Classical Heisenberg spins on the tetragonal hyperhoneycomb net, with J₁, J₁′, J₂, J₂′ and J₂″

The infinite tetragonal hyperhoneycomb net has sites (0,1,−1), (0,0,0), (0,0,2), (1,0,3), repeated with periods (2,0,0), (0,2,0) and (1,1,6), with metric R² = 3x² + 3y² + z². Each site has a classical unit vector S in three dimensions, and H = Σ J Sᵢ·Sⱼ, counting each pair once, with couplings labelled by symmetry class.

class | R² | example | pairs per site
1 | 4 | (0,1,−1) to (0,0,0), Δz = ±1 | 1
1′ | 4 | (0,0,0) to (0,0,2), Δz = ±2 | 1/2
2 | 12 | (0,0,0) to (1,0,3), Δz = ±3 | 2
2′ | 12 | (0,0,0) to (0,2,0), ends share 1 class-1 neighbour | 1
2″ | 12 | (0,0,0) to (2,0,0) | 1

Bound the ground-state energy per site, E₀, for (J₁, J₁′, J₂, J₂′, J₂″) = (−8, 3, 2, 5, −4), (8, 9, 3, −1, 1), (4, 4, 1, −1, 1) and (−12, −3, 3, 6, 4).

Decimal bounds are rounded outwards (lower ones down, upper ones up). The field that saturates the spins is rounded up, and gaps come from the printed bounds.

The Luttinger–Tisza method relaxes |S| = 1 on every site to ⟨|S|²⟩ = 1 on average. The energy is then a quadratic form in Fourier modes, so E₀ ≥ min λ(k), where λ is the lowest eigenvalue of Λ = ½ Σ J e^(ik·r), summed over the separations r from one sublattice to another. Here k·r = ux + vy + wz, and the sublattices are those of (0,0,0), (0,0,2), (1,0,3) and (0,1,−1). The nonzero upper entries are
Λ₁₁ = Λ₄₄ = J₂′ cos 2v + J₂″ cos 2u
Λ₁₂ = Λ₃₄ = (1/2)J₁′ e^(2iw)
Λ₁₃ = Λ₂₄ = (1/2)J₂(e^(i(u+3w)) + e^(i(v−3w)) + e^(i(−v−3w)) + e^(i(−u+3w)))
Λ₁₄ = (1/2)J₁(e^(i(v−w)) + e^(i(−v−w)))
Λ₂₂ = Λ₃₃ = J₂′ cos 2u + J₂″ cos 2v
Λ₂₃ = (1/2)J₁(e^(i(u+w)) + e^(i(−u+w)))

Symmetric points of the zone, with some exact eigenvalues, are:
k₁ = (0°, 0°, 0°): (J₁′ + 2J₂′ + 2J₂″ − 2J₁ − 4J₂)/2, (2J₁ − J₁′ − 4J₂ + 2J₂′ + 2J₂″)/2, (4J₂ + 2J₂′ + 2J₂″ − 2J₁ − J₁′)/2, (2J₁ + J₁′ + 4J₂ + 2J₂′ + 2J₂″)/2
k₂ = (0°, 0°, 30°)
k₃ = (90°, 0°, 15°)
k₄ = (90°, 90°, 0°): (−J₁′ − 2J₂′ − 2J₂″)/2 (×2), (J₁′ − 2J₂′ − 2J₂″)/2 (×2)
k₅ = (90°, 90°, 15°): (−J₁′ − 2J₂′ − 2J₂″)/2 (×2), (J₁′ − 2J₂′ − 2J₂″)/2 (×2)

For (−8, 3, 2, 5, −4), in terms of each class's mean C = ⟨Sᵢ·Sⱼ⟩, the energy per site is E = −8C₁ + (3/2)C₁′ + 4C₂ + 5C₂′ − 4C₂″ ≥ −45/2. A squared sum of the spins a, b, c, … of a cluster is never negative, and averaging it over the cluster's symmetry images constrains these means. Brackets give the classes of its pairs. Elaborate squares can do better than simple ones, but are listed only where they match the best bound from λ.
On the triangle a (0,1,−1), b (0,0,0), c (0,2,0) [ab, ac in class 1; bc in 2′], L₁ = ⟨|b + c − a|²⟩ = 3 − 4C₁ + 2C₂′ ≥ 0.
On the sites of L₁, ⟨|2a − b − c|²⟩ = 6 − 8C₁ + 2C₂′, so L₂ = 3 − 4C₁ + C₂′ ≥ 0.
On the equilateral triangle a (0,1,−3), b (0,0,0), c (0,2,0) [ab, ac in 2; bc in 2′], L₃ = ⟨|a + b + c|²⟩ = 3 + 4C₂ + 2C₂′ ≥ 0. So E + 29/2 = L₁ + L₂ + L₃ + (3/2)(1 + C₁′) + 4(1 − C₂″) ≥ 0.
In floating point, λ = −25/2, −7.1394, −10.1033, −5/2, −5/2 at the symmetric points. The least found is −25/2, at k₁. A grid of N steps along each reciprocal period misses at most B(2π/N)²/8, where B sums bounds on Λ's second derivatives in those phases. With B = 205/12, the grids N = 8, 64, 8192 (refined only where needed, in interval arithmetic) each have the least λ = −25/2, and so prove E₀ ≥ −13.9, −12.521, −12.5001, in 1 s.
Collinear spins at azimuth k·r + φ on the site at r (one φ for each sublattice), with k = (0°, 0°, 0°), φ = (0°, 180°, 180°, 0°), all at polar angle 90° (as whenever none is given), have C = (1, −1, −1, 1, 1) and E = −25/2. So −12.5001 ≤ E₀ ≤ −25/2. Relative to the size of the upper bound, the gaps were 80% (bonds), 16% (squares) and 0.00080% (Luttinger–Tisza, all from the grid and rounding). The lower bound used only ⟨|S|²⟩ = 1, so it holds for every mode. The uniform mode has eigenvalue −3/2, so at magnetization M, E ≥ −12.5001 + 11.0001M², and a field h ≥ 22.01, which adds −hM, saturates the spins.

For (8, 9, 3, −1, 1), E = 8C₁ + (9/2)C₁′ + 6C₂ − C₂′ + C₂″ ≥ −41/2.
On the centred triangle a (0,−1,−1), b (0,1,−1), c (0,0,0), d (0,0,2) [ac, bc in 1; cd in 1′; ad, bd in 2; ab in 2′], L₄ = ⟨|a + b + 2c + d|²⟩ = 7 + 8C₁ + 4C₁′ + 4C₂ + 2C₂′ ≥ 0.
On (0,1,−1), (0,0,0), (0,0,2) [ab in 1; bc in 1′; ac in 2], L₅ = ⟨|a + b + c|²⟩ = 3 + 2C₁ + 2C₁′ + 2C₂ ≥ 0.
On (0,0,0), (2,0,0), (1,0,3) [ac, bc in 2; ab in 2″], L₆ = ⟨|a + b + c|²⟩ = 3 + 4C₂ + 2C₂″ ≥ 0. So E + 47/4 = (7/8)L₄ + (1/2)L₅ + (3/8)L₆ + (11/4)(1 − C₂′) + (1/4)(1 + C₂″) ≥ 0.
Here λ = −19/2, −9.1788, −10.1847, −9/2, −9/2 at the symmetric points. The least found is −10.2409, at k = (79.4°, 0°, 30°). With B = 65/6, the grids N = 8, 64, 8192 have the least λ = −10.18466, −10.2407, −10.24087, and so prove E₀ ≥ −11.02, −10.254, −10.2409, in 1 s. The eigenvector there would need |S|² = (1.96, 0.04, 0.04, 1.96) on the sublattices.
Coplanar spins with k = (0°, 0°, 16°), φ = (0°, 49.8°, 180°, −130.2°) have C = (−0.830984, 0.142629, −0.669131, 1, 1) and E ≤ −10.0208. Coplanar spins, optimized in the 16-site cell with periods (1,1,6), (4,0,0), (0,4,0) (directions not listed), have C = (−0.98508, −0.24246, 0.12123, 0.97016, −0.97016) and E ≤ −10.1846. So −10.2409 ≤ E₀ ≤ −10.1846. The gaps were 101% (bonds), 15% (squares) and 0.55% (Luttinger–Tisza).

For (4, 4, 1, −1, 1), E = 4C₁ + 2C₁′ + 2C₂ − C₂′ + C₂″ ≥ −10. Better, E + 13/2 = (1/2)L₄ + 2(1 − C₂′) + (1 + C₂″) ≥ 0.
Here λ = −4, −4.4721, −6.1231, −2, −2 at the symmetric points. The least found is −6.1275, at k = (92.7°, 0°, 0°). With B = 23/4, the grids N = 8, 64, 8192 have the least λ = −6.1231, −6.12747, −6.12748, and so prove E₀ ≥ −6.57, −6.1344, −6.1275, in 2 s.
Coplanar spins with k = (180°, 0°, 4.8°), φ = (0°, −114.1°, −90°, 155.9°) have C = (−0.87546, −0.25038, −0.24869, 1, 1) and E ≤ −4.4999. Noncoplanar spins with k = (93.3°, 0°, 0°), φ = (0°, 180°, 0°, 180°) and polar angles (90°, 9.8°, 170.2°, 90°) have C = (−0.98468, −0.17021, 0.08021, 0.97112, 0.00331) and E ≤ −5.0865. Coplanar spins, optimized in the 16-site cell with periods (1,1,6), (4,0,0), (0,4,0) (directions not listed), have C = (−0.98510, −0.24234, 0.12117, 0.97019, −0.97019) and E ≤ −6.1231. So −6.1275 ≤ E₀ ≤ −6.1231. The gaps were 63% (bonds), 6.2% (squares) and 0.072% (Luttinger–Tisza).

For (−12, −3, 3, 6, 4), E = −12C₁ − (3/2)C₁′ + 6C₂ + 6C₂′ + 4C₂″ ≥ −59/2.
On the tetrahedron a (1,−1,−4), b (1,1,−4), c (0,0,0), d (2,0,0) [ab, cd in 2″; ac, ad, bc, bd in a further class 4, with R² = 22], ⟨|a + b + c + d|²⟩ = 4 + 4C₂″ + 8C₄, so 1 + C₂″ + 2C₄ ≥ 0. On a (0,−1,−1), b (0,1,−1), c (0,0,0), d (0,0,2), e (−1,0,3), f (1,0,3) [ac, bc, de, df in 1; cd in 1′; ad, bd, ce, cf in 2; ab, ef in 2′; ae, af, be, bf in 4], ⟨|a + b − c + d − e − f|²⟩ = 6 − 8C₁ − 2C₁′ + 8C₂ + 4C₂′ − 8C₄, so 3 − 4C₁ − C₁′ + 4C₂ + 2C₂′ − 4C₄ ≥ 0. Adding these two with weights 2 and 1 cancels C₄ and leaves L₇ = 5 − 4C₁ − C₁′ + 4C₂ + 2C₂′ + 2C₂″ ≥ 0. So E + 13 = (3/2)L₁ + (3/2)L₇ + (1 + C₂″) ≥ 0.
Here λ = −13/2, −2.0934, −10.2720, −23/2, −23/2 at the symmetric points. The least found is −13, at k = (90°, 60°, 10°). The eigenvector there would need |S|² = (2, 0, 0, 2) on the sublattices.
Coplanar spins with k = (63.3°, 63.3°, 0°), φ = (0°, 180°, 180°, 0°) have C = (0.44932, −1, −0.44932, −0.59622, −0.59622) and E ≤ −12.5499. So −13 ≤ E₀ ≤ −12.5499. The gaps were 135% (bonds) and 3.6% (squares).